Two bosons and an impurity in a one-dimensional trap

Two identical bosons A of mass 1 and an atom B of mass 1 move on a continuous line, each in a harmonic trap with ħ = ω = 1. Pairs repel by gδ(x − x′), with g(AA) = 3 and g(AB) = 10. E is the lowest level of even parity of the internal motion, without the centre of mass's ½.

Bounds are rounded outwards (lower ones down, upper ones up). Gaps come from the printed numbers.

In mass-scaled coordinates this is a plane oscillator, where a pair of reduced mass μ makes a δ line of strength γ = g√μ: 3√(1/2) = 2.1213 for AA and 10√(1/2) = 7.0711 for AB. Each ordering fills a wedge of angle φ, with cos²φ = (1/2) × (1/2)/1² = 1/4 (60.00°) for AAB and cos²φ = (1/2) × (1/2)/1² = 1/4 (60.00°) for ABA. Free levels are 1, 3, 3, 5, 5, 5, 7, 7, …, and hard cores on all three pairs give 1 + 180°/60.00° in AAB, so 1 ≤ E ≤ 4.

In the free state with (0, 0) quanta along and across AA, √π V = 2.1213 + 2 × 7.0711 ≈ 16.264, so first order estimates 1 + 16.264/√π = 10.176, beyond even the hard-core value.

Weinstein weakens each line by letting it act on only n Hermite modes. With G their free resolvent, each negative eigenvalue of 1/γ + G(ε) is a level lifted above ε. Take ε = 2.38 and the mode exp(−x²/2), which leaves 1.88 for the motion across. On one line G = Γ(−0.69)/2Γ(−0.19) = 0.34508. Between lines √π G = Σⱼ C(2j, j) 4⁻ʲ cos²ʲφ/(2j + 1 − ε):
AA and AB: −1/1.38 + (1/8)/0.62 + (3/128)/2.62 + (5/1024)/4.62 + 0.00107/6.62 + …, so the whole series gives G = −0.28933
AB and the other AB: −1/1.38 + (1/8)/0.62 + (3/128)/2.62 + (5/1024)/4.62 + 0.00107/6.62 + …, so G = −0.28933.
On AA and the normalized sum of the AB modes (whose coupling to AA gains √2), 1/γ + G = [[0.47140 + 0.34508, −0.40917], [−0.40917, 0.14142 + 0.34508 − 0.28933]], with eigenvalues −0.0063 and 1.02. Of one free level under 2.38, none can stay, so E ≥ 2.38. At 2.43, [[0.873, −0.375], [−0.375, 0.278]] lifts zero of one, too few.

Rayleigh–Ritz with polynomials in each wedge's polar coordinates gives upper bounds. Gaps are relative to the shift from 1, about 2.18.
n | trial functions | lower | upper | gap | time
1 | 6 | 2.38 | 3.53 | 53% | 80 ms
2 | 15 | 3.135 | 3.182 | 2.2% | 90 ms
4 | 45 | 3.1719 | 3.1763 | 0.20% | 0.10 s
8 | 91 | 3.17536 | 3.17626 | 0.041% | 0.14 s
16 | 191 | 3.17601 | 3.17625 | 0.011% | 0.25 s
32 | 305 | 3.176180 | 3.176249 | 0.0032% | 0.60 s
So 3.176180 ≤ E ≤ 3.176249. Eight modes give 2.376 without AA (whose trial ⟨V⟩ is 0.378) and 1.599 without AB (whose trial ⟨V⟩ is 0.197).

The same methods enclose the other low levels of this symmetry.
level | free | bounds (lower at n = 8) | all cores hard
second | 3 | [3.792484, 3.792499] | 1 + 180°/60.00° ≈ 4.000 in ABA
third | 3 | [5.0623, 5.0658] | 3 + 180°/60.00° ≈ 6.000 in AAB
fourth | 5 | [5.748482, 5.748547] | 3 + 180°/60.00° ≈ 6.000 in ABA
fifth | 5 | [6.057333, 6.057340] | 1 + 360°/60.00° ≈ 7.000 in AAB
sixth | 5 | [6.9705, 6.9795] | 5 + 180°/60.00° ≈ 8.000 in AAB

Scaling all couplings:
g(AA), g(AB) | lower at n = 16 | upper
0.3, 1 | 1.70081 | 1.70093
1.5, 5 | 2.74074 | 2.74114
6, 20 | 3.520298 | 3.520385
30, 100 | 3.8939808 | 3.8939846